Casimir inequalities for the spin-1 Heisenberg distorted diamond chain

Each cell n ∈ ℤ has spins aₙ, bₙ and cₙ of length 1 (ħ = 1), and

H = Σₙ [2 (aₙ·bₙ + cₙ·aₙ₊₁) + 3 bₙ·cₙ + 4 (aₙ·cₙ + bₙ·aₙ₊₁)].

Bound the ground-state energy per cell, e, in exact rationals by adding angular momenta.

Bounds and percentage ranges are rounded outwards (lower ends down, upper ends up), but a fraction's decimal after ≈ is rounded to the nearest. The gap and percentages come from the printed bounds.

Averaged over n, let x = ⟨aₙ·bₙ + cₙ·aₙ₊₁⟩/2, y = ⟨bₙ·cₙ⟩ and z = ⟨aₙ·cₙ + bₙ·aₙ₊₁⟩/2, so that e = 4x + 3y + 8z. A block here is two groups of spins, with one coupling inside each and one between them. The pairs in a group of total length A add up to [A(A + 1) − Σs(s + 1)]/2, and groups of lengths A ≥ B have a scalar product in [−B(A + 1), AB]. A block's lowest level, averaged over its images under the lattice's symmetries, is a linear inequality on the means, and a linear program combines these.

Single bonds give x ≥ −2, y ≥ −2 and z ≥ −2, so e ≥ −8 − 6 − 16 = −30.

Blocks of three spins:
- With b₁ + c₁ of length 0, 1 or 2, 2 a₁·(b₁ + c₁) + b₁·c₁ is at least 0 − 2 = −2, −4 − 1 = −5 or −6 + 1 = −5, so 2x + y + 2z ≥ −5 (the last optimum had −10).
- With a₁ + c₁ of length 0, 1 or 2, b₁·(a₁ + c₁) + 2 a₁·c₁ is at least 0 − 4 = −4, −2 − 2 = −4 or −3 + 2 = −1, so x + y + 2z ≥ −4 (was −8).
- a₂·(b₁ + c₂) ≥ −1×(2 + 1), so z ≥ −3/2 (was −2).
Then e = (2x + y + 2z) + 2(x + y + 2z) + 2z ≥ −5 − 8 − 3 = −16. An optimal point is x = −1, y = 0, z = −3/2.

Blocks of four spins:
- With b₁ + c₁ of length 0, 1 or 2, 2 (a₁ + a₂)·(b₁ + c₁) + 3 b₁·c₁ is at least 0 − 6 = −6, −6 − 3 = −9 or −12 + 3 = −9, so 4x + 3y + 4z ≥ −9 (was −10).
Then e = (4x + 3y + 4z) + 4z ≥ −9 − 6 = −15. An optimal point is x = 0, y = −1, z = −3/2. Such blocks of five or six gain nothing in x, y and z alone.

Bring in the uncoupled p = ⟨aₙ·aₙ₊₁⟩, q = ⟨bₙ·bₙ₊₁ + cₙ·cₙ₊₁⟩/2 and r = ⟨bₙ·cₙ₊₁⟩, which must cancel in the end:
- With a₁ + a₂ and b₁ + c₁ of lengths (0, 0), (0, 1), (0, 2), (1, 0), (1, 1), (1, 2), (2, 0), (2, 1) or (2, 2), 2 (a₁ + a₂)·(b₁ + c₁) + a₁·a₂ + 3 b₁·c₁ is at least −8, −5, 1, −7, −8, −4, −5, −8 or −8, so 4x + 3y + 4z + p ≥ −8.
- With b₁ + c₁ + c₂ of length 0, 1, 2 or 3, 3 a₂·(b₁ + c₁ + c₂) + b₁·c₁ + b₁·c₂ + c₁·c₂ is at least 0 − 3 = −3, −6 − 2 = −8, −9 + 0 = −9 or −12 + 3 = −9, so 3x + y + 6z + q + r ≥ −9.
- With b₁ + a₂ of length 0, 1 or 2, −a₁·(b₁ + a₂) + b₁·a₂ is at least 0 − 2 = −2, −1 − 1 = −2 or −2 + 1 = −1, so −x + z − p ≥ −2.
- With b₁ + c₁ of length 0, 1 or 2, −2 c₂·(b₁ + c₁) + b₁·c₁ is at least 0 − 2 = −2, −2 − 1 = −3 or −4 + 1 = −3, so y − 2q − 2r ≥ −3.
Then e = (2/3)(4x + 3y + 4z + p) + (2/3)(3x + y + 6z + q + r) + (2/3)(−x + z − p) + (1/3)(y − 2q − 2r) + (2/3)z ≥ −16/3 − 6 − 4/3 − 1 − 1 = −44/3 ≈ −14.6667. An optimal point is x = −1/6, y = −2/3, z = −3/2, p = 2/3, q = 1/6, r = 1.

All two-group blocks of up to six among seven consecutive spins (ordered a₁, b₁, c₁, a₂, …), with 12 unknowns, stay at −44/3. The uncoupled p, q and r were picked with hindsight, by trying subsets of the means in this program's certificate.

From above, take products of blocks in which two groups at full length are coupled to their least total spin. The projection theorem gives the moments, and a bond between blocks has their product. Periods of 1, 2 and 3 cells were searched.
- Single spins, repeated every cell: point a₁ up and b₁, c₁ down. Then x = −1, y = 1 and z = −1, so e ≤ −9.
- Pairs, repeated every two cells: couple a₁ with c₁ to a singlet, so that ⟨a₁·c₁⟩ = −2; likewise b₁ with a₂; likewise b₂ with c₂. Then x = 0, y = (0 − 2)/2 = −1 and z = (−2×2 + 2×0)/4 = −1, so e ≤ −11.
- Up to five spins, repeated every two cells: couple b₁ + c₂ (spin 2) with a₂ to total spin 1, pointing down, so that, for example, ⟨b₁·a₂⟩ = −3/2, ⟨bᶻ₁⟩ = −3/4 and ⟨aᶻ₂⟩ = 1/2; likewise b₂ + c₃ with a₃, pointing up. Then x = 3/8, y = −9/16 and z = −3/2, so e ≤ −195/16 = −12.1875.

Numerically, locally translation-invariant density matrices on 7 spins certify e ≥ −13.321 (0.5 s for the best cluster tried), and a matrix-product state of bond dimension 32 certifies e ≤ −13.298 (1 s). The gap between the rational bounds −44/3 and −195/16 is 2.48, about 19% of |e| ≈ 13.298. By the numerical bounds, the rational lower bound's own error is 54 to 56% of that gap.

The matrix-product state has x = 0.2476, y = −1.1249, z = −1.3643, p = 0.1610, q = −0.2190 and r = 0.6850 (uncertified). Its excess over −44/3 is the sum of each inequality's slack times its multiplier:

inequality | slack | multiplier | product
4x + 3y + 4z + p ≥ −8 | 0.3195 | 2/3 | 0.2130
3x + y + 6z + q + r ≥ −9 | 0.8981 | 2/3 | 0.5987
−x + z − p ≥ −2 | 0.2271 | 2/3 | 0.1514
y − 2q − 2r ≥ −3 | 0.9431 | 1/3 | 0.3144
z ≥ −3/2 | 0.1357 | 2/3 | 0.0905

These products, from the rounded means, add up to 1.3680.

With coupling J on the z bonds, e = 4x + 3y + 2Jz. Keep to coupled pairs. Other blocks then matter too:
- a₂·(c₁ + b₂) ≥ −1×(2 + 1), so x ≥ −3/2.
- b₁·(a₁ + c₁) ≥ −1×(2 + 1), so x + y ≥ −3.
- With a₁ + c₁ of length 0, 1 or 2, 2 b₁·(a₁ + c₁) + a₁·c₁ is at least 0 − 2 = −2, −4 − 1 = −5 or −6 + 1 = −5, so 2x + 2y + z ≥ −5.

J | optimal x, y, z | e ≥
0 to 3/4 | −3/2, −3/2, 1 | −21/2 + 2J
3/4 to 2 | −3/2, −1, 0 | −9
2 to 12 | 0, −1, −3/2 | −3 − 3J